Two-photon Rabi model: sixth level of a sector

A doublet (σz = ±1, σ₊ = σ₋† = |↑⟩⟨↓|) couples to an untruncated oscillator a. In units of a's quantum,
H = a†a + 0.25σz + 0.25(a² + a†²)(σ₊ + σ₋).
Enclose the sixth-lowest eigenvalue E among the states that H connects to |0,↓⟩ (no quanta).

Bounds are rounded outwards (lower ones down, upper ones up). Gaps come from the printed numbers.

a²σ₊ annihilates |0,↓⟩, and a†²σ₊ and a†²σ₋ alternately generate |0,↓⟩, |2,↑⟩, |4,↓⟩, |6,↑⟩, |8,↓⟩, …. In this chain d(n) = ⟨n|H|n⟩ and β(n) = ⟨n−1|H|n⟩², counting sites from 0.
|4j,↓⟩: d(2j) = 4j − 0.25, β(2j) = 0.0625(4j)(4j−1).
|4j+2,↑⟩: d(2j+1) = (4j+2) + 0.25 = 4j + 2.25, β(2j+1) = 0.0625(4j+2)(4j+1).
Thus d = −0.25, 2.25, 3.75, 6.25, 7.75, 10.25, 11.75, 14.25, … and β = 0, 0.125, 0.75, 1.875, 3.5, 5.625, 8.25, 11.375, ….

For any weight q > 0, a link can lower the energy by at most qψ(n)² + (β/q)ψ(n−1)², by a completed square. So H ≥ diag R, with R(n) = d(n) − q(n) − β(n+1)/q(n+1) and q(0) = 0. For the tail, q(2j) = 0.25(4j) and q(2j+1) = 0.25(4j+2) give
R(2j) = 4j − 0.25 − 0.25(4j) − 0.25(4j+1) = 2j − 0.5,
R(2j+1) = 4j + 2.25 − 0.25(4j+2) − 0.25(4j+3) = 2j + 1.
Beyond site 15, R(n) ≥ R(16) = 15.5 ≥ x = 8.591, so there the pivots of H − x, eliminated inwards by p(n) = d(n) − x − β(n+1)/p(n+1), are at least q(n). From q(16) = 8, rounding down:
p(15): 21.659 − 62/8 → 13.909
p(14): 19.159 − 54.375/13.909 → 15.249
p(13): 17.659 − 47.25/15.249 → 14.56
p(12): 15.159 − 40.625/14.56 → 12.368
p(11): 13.659 − 34.5/12.368 → 10.869
p(10): 11.159 − 28.875/10.869 → 8.502
p(9): 9.659 − 23.75/8.502 → 6.865
p(8): 7.159 − 19.125/6.865 → 4.373
p(7): 5.659 − 15/4.373 → 2.228
p(6): 3.159 − 11.375/2.228 → −1.947
p(5): 1.659 + 8.25/1.947 → 5.896
p(4): −0.841 − 5.625/5.896 → −1.796
p(3): −2.341 + 3.5/1.796 → −0.393
p(2): −4.841 + 1.875/0.393 → −0.071
p(1): −6.341 + 0.75/0.071 → 4.222
p(0): −8.841 − 0.125/4.222 → −8.871
With five negative pivots, Sylvester's law of inertia allows at most five levels below x, so E ≥ 8.591.

Cutting the chain after site 15 can only raise each level (Ritz). At x = 8.593, rounding up:
p(15): 21.657 → 21.657
p(14): 19.157 − 54.375/21.657 → 16.647
p(13): 17.657 − 47.25/16.647 → 14.819
p(12): 15.157 − 40.625/14.819 → 12.416
p(11): 13.657 − 34.5/12.416 → 10.879
p(10): 11.157 − 28.875/10.879 → 8.503
p(9): 9.657 − 23.75/8.503 → 6.864
p(8): 7.157 − 19.125/6.864 → 4.371
p(7): 5.657 − 15/4.371 → 2.226
p(6): 3.157 − 11.375/2.226 → −1.953
p(5): 1.657 + 8.25/1.953 → 5.882
p(4): −0.843 − 5.625/5.882 → −1.799
p(3): −2.343 + 3.5/1.799 → −0.397
p(2): −4.843 + 1.875/0.397 → −0.12
p(1): −6.343 + 0.75/0.12 → −0.093
p(0): −8.843 + 0.125/0.093 → −7.498
Six are negative, so E < 8.593.

Likewise, with more digits and enough sites to converge, for levels 1 to 7:
level | uncoupled | lower | upper
1 | −0.25 | −0.3032 | −0.3031
2 | 2.25 | 1.7965 | 1.7966
3 | 3.75 | 3.3940 | 3.3941
4 | 6.25 | 5.0438 | 5.0439
5 | 7.75 | 6.9366 | 6.9367
6 | 10.25 | 8.5925 | 8.5926
7 | 11.75 | 10.2627 | 10.2628
Levels 2 and 3 stay at least 1.59 apart.

Levels 5 to 7 have the mean spacing D ≈ 1.66. Each row is a separate certificate, whose pivots keep more digits than the worked ones.
last site kept | lower (pivots) | upper (chain cut there) | gap/D | time
5 | 5.50 (tail) | 11.88 | 3.8 | 3 ms
7 | 7.50 (tail) | 9.25 | 1.1 | 4 ms
9 | 8.40 | 8.71 | 0.19 | 4 ms
12 | 8.5864 | 8.5949 | 0.0051 | 3 ms
16 | 8.5925575 | 8.5925664 | 5.4e-6 | 3 ms
19 | 8.592564041 | 8.592564068 | 1.6e-8 | 4 ms
(tail): set by the least R further out.

The uncertified eigenvector's largest weights are 23% on |8,↓⟩, 21% on |6,↑⟩ and 19% on |14,↑⟩, with ⟨a†a⟩ ≈ 11.1 and ⟨σz⟩ ≈ 0.005.